Proving the ground-state spin of a dimer of σ-bonded four-orbital ions with five electrons as the crystal field varies

The cluster has eight orbitals and five electrons, with model parameters in eV:
- ions A and B: orbitals σ, a, b and c at ε = 0, with a, b and c raised by 0.5; U = 2, J = 0.3
Each atom has Σ εᵢnᵢ + U Σ nᵢ↑nᵢ↓, plus Kanamori's (U − 5J/2)nᵢnⱼ − 2J Sᵢ·Sⱼ + J(c†ᵢ↑c†ᵢ↓cⱼ↓cⱼ↑ + h.c.) for each pair of its orbitals. The hopping −t Σσ (c†ᵢσ cⱼσ + h.c.) has t = 1 for A(σ)–B(σ).

Let H(λ) be this Hamiltonian with λ eV added to the levels of A(σ) and B(σ). E(S) is the finite model's lowest energy with five electrons and total spin S. Which spin is lowest at each point of 0 ≤ λ ≤ 1?

Lower bounds are rounded down (after a tiny safety margin that can shift even round values), intervals where the spin is proved are rounded inwards, and those that contain a crossing outwards. Percentages come from the printed intervals.

Values on a grid prove nothing in between, but each E is a minimum of functions linear in λ, and so is concave. It therefore lies above the chord through any two lower bounds, between their points, and below the straight line ⟨H(λ)⟩ of any one trial state, whose slope is that state's occupation of the raised orbitals. The lower bounds below come from verified Cholesky factorizations (the numbers of multiplets are 1008 for S = 1/2 and 56 for S = 5/2; 1.3 s in all), and the lines from the lowest state at each point, rounded upwards.

λ | E(1/2) ≥ | line above E(1/2) | E(5/2) ≥ | line above E(5/2) | other spins ≥
0 | 4.8234 | 4.8235 + 1.9927λ | 5.3999 | 5.4001 + 1.0001λ | 4.8866
0.5 | 5.8183 | 4.8255 + 1.9859λ | 5.8999 | 5.4001 + 1.0001λ | 5.8809
0.6 | 6.0168 | 4.8268 + 1.9835λ | 5.9999 | 5.4001 + 1.0001λ | 6.0792
1 | 6.6242 | 5.6243 + 1.0001λ | 6.3999 | 5.4001 + 1.0001λ | 6.5074

The lines above E(1/2) from λ = 0 and 0.5 meet at λ ≈ 0.29412, at a height of 5.4096. The nearest rival chord, under the other spins, is at 5.4715 there and clears both ends too, so S = 1/2 on that whole interval. Between λ = 0.5 and 0.6, the chord under E(5/2) minus the line 4.8255 + 1.9859λ above E(1/2) goes from 0.08145 to −0.01714, which gives S = 1/2 from 0.5 up to 0.582. Between λ = 0.6 and 0.5, the chord under E(1/2) minus the line 5.4001 + 1.0001λ above E(5/2) goes from 0.01664 to −0.08185, which gives S = 5/2 from 0.6 down to 0.58311. The points were chosen one at a time, each near the middle of a long stretch that was still open. Using every interval's chords and the lines from its two ends, they decide this much:

point added | proved | share of the range left open
0 and 1 | S = 1/2 on (0, 0.16); S = 5/2 on (0.83, 1) | 67%
0.5 | S = 1/2 on (0, 0.58); S = 5/2 on (0.64, 1) | 6.0%
0.6 | S = 1/2 on (0, 0.58271); S = 5/2 on (0.58311, 1) | 0.040%

The doublet and the sextet cross somewhere in 0.58271 ≤ λ ≤ 0.58311. At λ = 0.6 their lines' slopes are 1.9835 and 1.0001, so raising λ favours the sextet.